Two-photon Rabi model with a Kerr term: can a converged truncation be trusted?

A doublet (σz = ±1, σ₊ = σ₋† = |↑⟩⟨↓|) couples to an untruncated oscillator a. In units of a's quantum,
H = a†a + 2.5σz + 0.0002a†²a² + 0.48(a² + a†²)(σ₊ + σ₋).
Among the states that H connects to |0,↓⟩ (no quanta), the lowest level seems to settle when a few are kept. Is that plateau the sector's ground energy?

Bounds are rounded outwards (lower ones down, upper ones up). Gaps and percentages come from the printed numbers, and the percentage for the plateau is rounded up.

a²σ₊ annihilates |0,↓⟩, and a†²σ₊ and a†²σ₋ alternately generate |0,↓⟩, |2,↑⟩, |4,↓⟩, |6,↑⟩, |8,↓⟩, …. In this chain d(n) = ⟨n|H|n⟩ and β(n) = ⟨n−1|H|n⟩², counting sites from 0.
|4j,↓⟩: d(2j) = 4j − 2.5 + 0.0002(4j)(4j−1) = 0.0032j² + 3.9992j − 2.5, β(2j) = 0.2304(4j)(4j−1).
|4j+2,↑⟩: d(2j+1) = (4j+2) + 2.5 + 0.0002(4j+2)(4j+1) = 0.0032j² + 4.0024j + 4.5004, β(2j+1) = 0.2304(4j+2)(4j+1).
Thus d = −2.5, 4.5004, 1.5024, 8.506, 5.5112, 12.518, 9.5264, 16.5364, … and β = 0, 0.4608, 2.7648, 6.912, 12.9024, 20.736, 30.4128, 41.9328, ….

Cut after sites 1, 2, 3, 4, 6 and 8, the chain gives the upper bounds −2.5652172, −2.5720686, −2.5734584, −2.5737494, −2.5738447 and −2.5738524.

Further along, a flat wave of alternating sign has about this energy:
n | (d(n) + d(n+1))/2 | β(n+1) | β(n+2) | mean d minus both √β
2 | 5.0042 | 6.912 | 12.9024 | −1.22
4 | 9.0146 | 20.736 | 30.4128 | −1.05
10 | 21.0842 | 106.4448 | 127.1808 | −0.510
20 | 41.3282 | 396.7488 | 435.9168 | 0.531
40 | 82.2962 | 1530.3168 | 1606.3488 | 3.10
100 | 209.0402 | 9354.7008 | 9541.3248 | 14.6
200 | 433.0802 | 37140.9408 | 37511.8848 | 46.7
400 | 929.1602 | 148009.4208 | 148749.0048 | 159

For any weight q > 0, a link can lower the energy by at most qψ(n)² + (β/q)ψ(n−1)², by a completed square. So H ≥ diag R, with R(n) = d(n) − q(n) − β(n+1)/q(n+1) and q(0) = 0. The weights q(2j) = 0.64(4j) and q(2j+1) = 0.64(4j+2) give
R(2j) = 0.0032j² + 3.9992j − 2.5 − 0.64(4j) − 0.36(4j+1) = 0.0032j² − 0.0008j − 2.86,
R(2j+1) = 0.0032j² + 4.0024j + 4.5004 − 0.64(4j+2) − 0.36(4j+3) = 0.0032j² + 0.0024j + 2.1404.
So the lowest energy is E ≥ R(0) = −2.86.

Now keep up to 10 sites exact. For the tail, q(2j) = 0.6(4j) and q(2j+1) = 0.64(4j+2) give
R(2j) = 0.0032j² + 3.9992j − 2.5 − 0.6(4j) − 0.36(4j+1) = 0.0032j² + 0.1592j − 2.86,
R(2j+1) = 0.0032j² + 4.0024j + 4.5004 − 0.64(4j+2) − 0.384(4j+3) = 0.0032j² − 0.0936j + 2.0684.
Beyond site 9, R(n) ≥ R(10) = −1.984 ≥ x = −2.57387, so there the pivots of H − x, eliminated inwards by p(n) = d(n) − x − β(n+1)/p(n+1), are at least q(n). From q(10) = 12, rounding down:
p(9): 23.13507 − 87.552/12 → 15.83907
p(8): 16.12187 − 70.5024/15.83907 → 11.67069
p(7): 19.11027 − 55.296/11.67069 → 14.37224
p(6): 12.10027 − 41.9328/14.37224 → 9.18264
p(5): 15.09187 − 30.4128/9.18264 → 11.77988
p(4): 8.08507 − 20.736/11.77988 → 6.32478
p(3): 11.07987 − 12.9024/6.32478 → 9.03989
p(2): 4.07627 − 6.912/9.03989 → 3.31165
p(1): 7.07427 − 2.7648/3.31165 → 6.23939
p(0): 0.07387 − 0.4608/6.23939 → 0.00001
All are positive, so E ≥ −2.57387. Each row below is a separate certificate, whose pivots keep more digits than the worked ones. With S = d(0) − E ≈ 0.0739:
last site kept | lower (pivots) | upper (chain cut there) | gap/S | time
1 | −2.70 (tail) | −2.56 | 1.9 | 4 ms
2 | −2.5786 | −2.5720 | 0.089 | 4 ms
4 | −2.57403 | −2.57374 | 0.0039 | 4 ms
5 | −2.573866 | −2.573824 | 5.7e-4 | 5 ms
7 | −2.5738545 | −2.5738506 | 5.3e-5 | 6 ms
9 | −2.57385349 | −2.57385306 | 5.8e-6 | 4 ms
(tail): set by the least R further out.

So the plateau is the lowest level, to within 0.002% of S. The last trial state peaks on site 0, |0,↓⟩, with ⟨a†a⟩ ≈ 0.0374 and ⟨σz⟩ ≈ −0.976 (uncertified). The first bound is short by 387% of S.